Testing whether energies add for a quartic potential in three dimensions

(a) A particle in three dimensions has H = −∇² + V with V = r⁴/4 − 9r² + r/2 (ħ²/2m = 1). E₀ is its lowest energy with angular momentum ℓ = 1. Writing ψ = rYf(r), with Y a spherical harmonic, makes f a radial function in 5 dimensions, with ∇²f = f″ + 4f′/r and weight r⁴. Let e₁ and e₂ be the corresponding energies with V replaced by V₁ = r⁴/8 − 9r² and by V₂ = r⁴/8 + r/2. Prove or refute the claim E₀ ≥ e₁ + e₂.
(b) As in (a), with V = 2r⁴ − 9r² + r/2, V₁ = r⁴ − 9r² and V₂ = r⁴ + r/2.
(c) As in (a), with V = 4r⁴ − 9r² + r/2, V₁ = 2r⁴ − 9r² and V₂ = 2r⁴ + r/2.

Bounds are rounded outwards (lower ones down, upper ones up). Percentages and bounds on e₁ + e₂ come from the rounded numbers as printed.

(a) Adding the two Hamiltonians counts the kinetic energy twice, so the claim is not automatic. For real W(r), integrating ‖f′ + Wf‖² by parts gives H = A†A + U, with A = d/dr + W and U = V + div W − W², where div W = W′ + 4W/r (it is enough to treat f that vanish near r = 0). As A†A ≥ 0, H ≥ inf U, and a number lies under U if the difference can be written with no negative term.

For V₁. Take f = φ = r^(239/4) e^(−7r²/8), so that f′/φ = 239/(4r) − 7r/4. Averaging over the normalized φ², ⟨rⁿ⁺²⟩/⟨rⁿ⟩ = (2n + 249)/7, so ⟨1/r²⟩ = 1/35, ⟨r²⟩ = 249/7 and ⟨r⁴⟩ = 62997/49. Then
  kinetic = ⟨49r²/16 − 1673/8 + 57121/(16r²)⟩ = 1743/16 − 1673/8 + 57121/560 = 127/70
  potential = ⟨r⁴/8 − 9r²⟩ = 62997/392 − 2241/7 = −62499/392
and e₁ ≤ 127/70 − 62499/392 < −157.62.

For V₂. The state f = e^(−a²r²/2) has ⟨rⁿ⁺²⟩/⟨rⁿ⟩ = (n + 5)/(2a²) and ⟨r⟩ = 8/(3√π·a), and kinetic energy 5a²/2. So ⟨H⟩ = 5a²/2 + 35/(32a⁴) + 4/(3√π·a), which has a minimum near a = 1.00, and a = 1 gives e₂ ≤ 5/2 + 35/32 + 4/(3√π) = 115/32 + 4/(3√π) < 4.35.

For V. With W = ar², U = (1/4 − a²)r⁴ − 9r² + (6a + 1/2)r, and inf U is largest near a = 0.0394. For W = r²/10,
  div W = 3r/5 and W² = r⁴/100
  U = 6r⁴/25 − 9r² + 11r/10
  U + 399/5 = 6r⁴/25 − 9r² + 11r/10 + 399/5 = r(r − 13/3)²(6r/25 + 52/25) + (113/25)(r − 21/5)² + 23r/2250 + 42/625 ≥ 0
so E₀ ≥ −399/5 = −79.8.

So e₁ + e₂ ≤ −153.27 < −79.80 ≤ E₀, and the claim is true here. Numerically (uncertified) e₁ ≈ −157.715, e₂ ≈ 4.324 and E₀ ≈ −74.573, so the sum is off by 1829% of the height above the bottom of the well (4.31).

(b) For V₁. Take f = φ = r⁶ e^(−r²), so that f′/φ = 6/r − 2r. Averaging over the normalized φ², ⟨rⁿ⁺²⟩/⟨rⁿ⟩ = (n + 17)/4, so ⟨1/r²⟩ = 4/15, ⟨r²⟩ = 17/4 and ⟨r⁴⟩ = 323/16. Then
  kinetic = ⟨4r² − 24 + 36/r²⟩ = 17 − 24 + 48/5 = 13/5
  potential = ⟨r⁴ − 9r²⟩ = 323/16 − 153/4 = −289/16
and e₁ ≤ 13/5 − 289/16 = −1237/80 < −15.46.

For V₂. The state f = e^(−a²r²/2) has ⟨rⁿ⁺²⟩/⟨rⁿ⟩ = (n + 5)/(2a²) and ⟨r⟩ = 8/(3√π·a), and kinetic energy 5a²/2. So ⟨H⟩ = 5a²/2 + 35/(4a⁴) + 4/(3√π·a), which has a minimum near a = 1.40, and a = 4/3 gives e₂ ≤ 40/9 + 2835/1024 + 1/√π < 7.78.

For V. With W = ar², U = (2 − a²)r⁴ − 9r² + (6a + 1/2)r, and inf U is largest near a = 0.734. For W = r²/2,
  div W = 3r and W² = r⁴/4
  U = 7r⁴/4 − 9r² + 7r/2
  U + 25/4 = 7r⁴/4 − 9r² + 7r/2 + 25/4 = (r − 3/2)²(7r²/4 + 21r/4 + 25/9) + 5r²/144 + r/48 ≥ 0
so E₀ ≥ −25/4 = −6.25.

So e₁ + e₂ ≤ −7.68 < −6.25 ≤ E₀, and the claim is true here. Numerically (uncertified) e₁ ≈ −15.590, e₂ ≈ 7.658 and E₀ ≈ −4.077, so the sum is off by 73% of the height above the bottom of the well (5.30).

(c) For V₁. With W = br² + ar, U = (2 − b²)r⁴ − 2abr³ − (a² + 9)r² + 6br + 5a, and inf U is largest near a = −1.07 and b = 1.39. For W = 4r²/3 − r,
  div W = 8r − 5 and W² = 16r⁴/9 − 8r³/3 + r²
  U = 2r⁴/9 + 8r³/3 − 10r² + 8r − 5
  U + 2051/375 = 2r⁴/9 + 8r³/3 − 10r² + 8r + 176/375 = (r − 8/5)²(2r²/9 + 152r/45 + 37/225) + (17/225)(r − 4/5)² ≥ 0
so e₁ ≥ −2051/375 > −5.470.

For V₂. With W = ar, U = 2r⁴ − a²r² + r/2 + 5a, and inf U is largest near a = 2.19. For W = 9r/4,
  div W = 45/4 and W² = 81r²/16
  U = 2r⁴ − 81r²/16 + r/2 + 45/4
  U − 3441/400 = 2r⁴ − 81r²/16 + r/2 + 1059/400 = (r − 11/10)²(2r² + 22r/5 + 183/100) + (147/400)(r − 38/35)² ≥ 0
so e₂ ≥ 3441/400 > 8.602.

For V. The state f = e^(−a²r²/2) has ⟨rⁿ⁺²⟩/⟨rⁿ⟩ = (n + 5)/(2a²) and ⟨r⟩ = 8/(3√π·a), and kinetic energy 5a²/2. So ⟨H⟩ = 5a²/2 + 35/a⁴ − 45/(2a²) + 4/(3√π·a), which has a minimum near a = 1.45, and a = 3/2 gives E₀ ≤ 45/8 + 560/81 − 10 + 8/(9√π) < 3.041.

So E₀ ≤ 3.041 < 3.132 ≤ e₁ + e₂, and the claim is false. Numerically (uncertified) e₁ ≈ −4.7993, e₂ ≈ 9.4469 and E₀ ≈ 2.4985, so the sum is off by 31% of the height above the bottom of the well (7.03).